Stability against breakup of charges (−1, −1, +4, −2) of masses (5, 5, 3, 1) in a plane

Four point charges move in a continuous plane, with H = Σ pᵢ²/2mᵢ + Σᵢ<ⱼ qᵢqⱼ/rᵢⱼ and ħ = 1. Particles 1 to 4 have charges −1, −1, +4, −2 and masses 5, 5, 3, 1. E is the bottom of the spectrum, at zero total momentum, with identical particles symmetric in space. Labels such as 13 name groups of particles. Is there a bound state, and by how much?

All bounds are rounded outwards (lower ones down, upper ones up). Percentages come from the printed numbers and, except the first trial function's, are rounded down.

By the HVZ theorem the continuum starts at the lowest breakup into two fragments. A trial energy proves binding only against lower bounds on those. A fragment with no attraction counts as 0, and a pair with attraction −g/r and ν = 1/mᵢ + 1/mⱼ has −2g²/ν. Triples are bounded below by a verified local energy (Barta) or by their pairs. Upper bounds come from Gaussians or from their own breakups. Rounded outwards:
13, 23: g = 4, ν = 8/15, energy −60
34: g = 8, ν = 4/3, energy −96
123: [−109.781, −109.474], at least 82% below its pair 13
134, 234: [−129.227, −128.758], at least 34% below its pair 34

The breakups, up to symmetry, are:
fragments | their charges | energy
134 + 2 | +1, −1 | [−129.227, −128.758]
123 + 4 | +2, −2 | [−109.781, −109.474]
12 + 34 | −2, +2 | −96
13 + 24 | +3, −3 | −60
124 + 3 | −4, +4 | 0
The lowest is 134 + 2. If the lowest breakup has oppositely charged fragments, their 1/r tail binds them. Here every breakup is of that type. So the system is bound whatever a trial function gives.

A first trial function is exp(−Σ aᵢⱼrᵢⱼ²), with a₁₃ = a₂₃ = 58, a₃₄ = 31 and the rest zero. Its kinetic energy is Σaν ≈ (2 × 58 × 8/15 + 31 × 4/3) ≈ 103.2. Each ⟨1/r⟩ is √(2π/Ω), where Ω is the pair's resistance in a network of conductances aᵢⱼ: Ω₁₂ = 0.03448, Ω₁₃ = Ω₂₃ = 0.01724, Ω₁₄ = Ω₂₄ = 0.04950, Ω₃₄ = 0.03226. The potential energy is 13.50 − 8 × 19.09 + 4 × 11.27 − 8 × 13.96 ≈ −205.8. The total, about −102.6, is 21% short of −129.227.

Sums of such Gaussians, symmetrized and with every aᵢⱼ locally optimized as a random search adds terms, under a growing cap on their widths, give in ball arithmetic the upper bounds U. Margins are relative, and rounded down.
Gaussians | U | margin below −129.227 | below −128.758 (no proof) | seconds
1 | −117.5 | −9.08% | −8.75% | 0.01
3 | −141.9 | 9.80% | 10.2% | 0.04
8 | −149.4 | 15.6% | 16.0% | 0.2
20 | −151.364 | 17.1% | 17.5% | 0.6
60 | −151.680 | 17.3% | 17.8% | 1.6
200 | −151.703 | 17.3% | 17.8% | 6.8

U first passes −129.227 with three Gaussians. The system is bound, by at least 22.4. A separate splitting of H into triples gives E ≥ −156.39, so the binding energy is at most 27.7.

In the last trial state (⟨1/r⟩ is rounded so as to raise the energy, and ⟨r⟩ is uncertified):
pairs | qᵢqⱼ | ⟨1/r⟩ | ⟨r⟩ | ⟨r⟩ of the pair alone
12 | +1 | 16.729 | 0.101 | –
13, 23 | −4 | 26.800 | 0.0774 | 0.0667
14, 24 | +2 | 12.608 | 0.135 | –
34 | −8 | 19.520 | 0.108 | 0.0833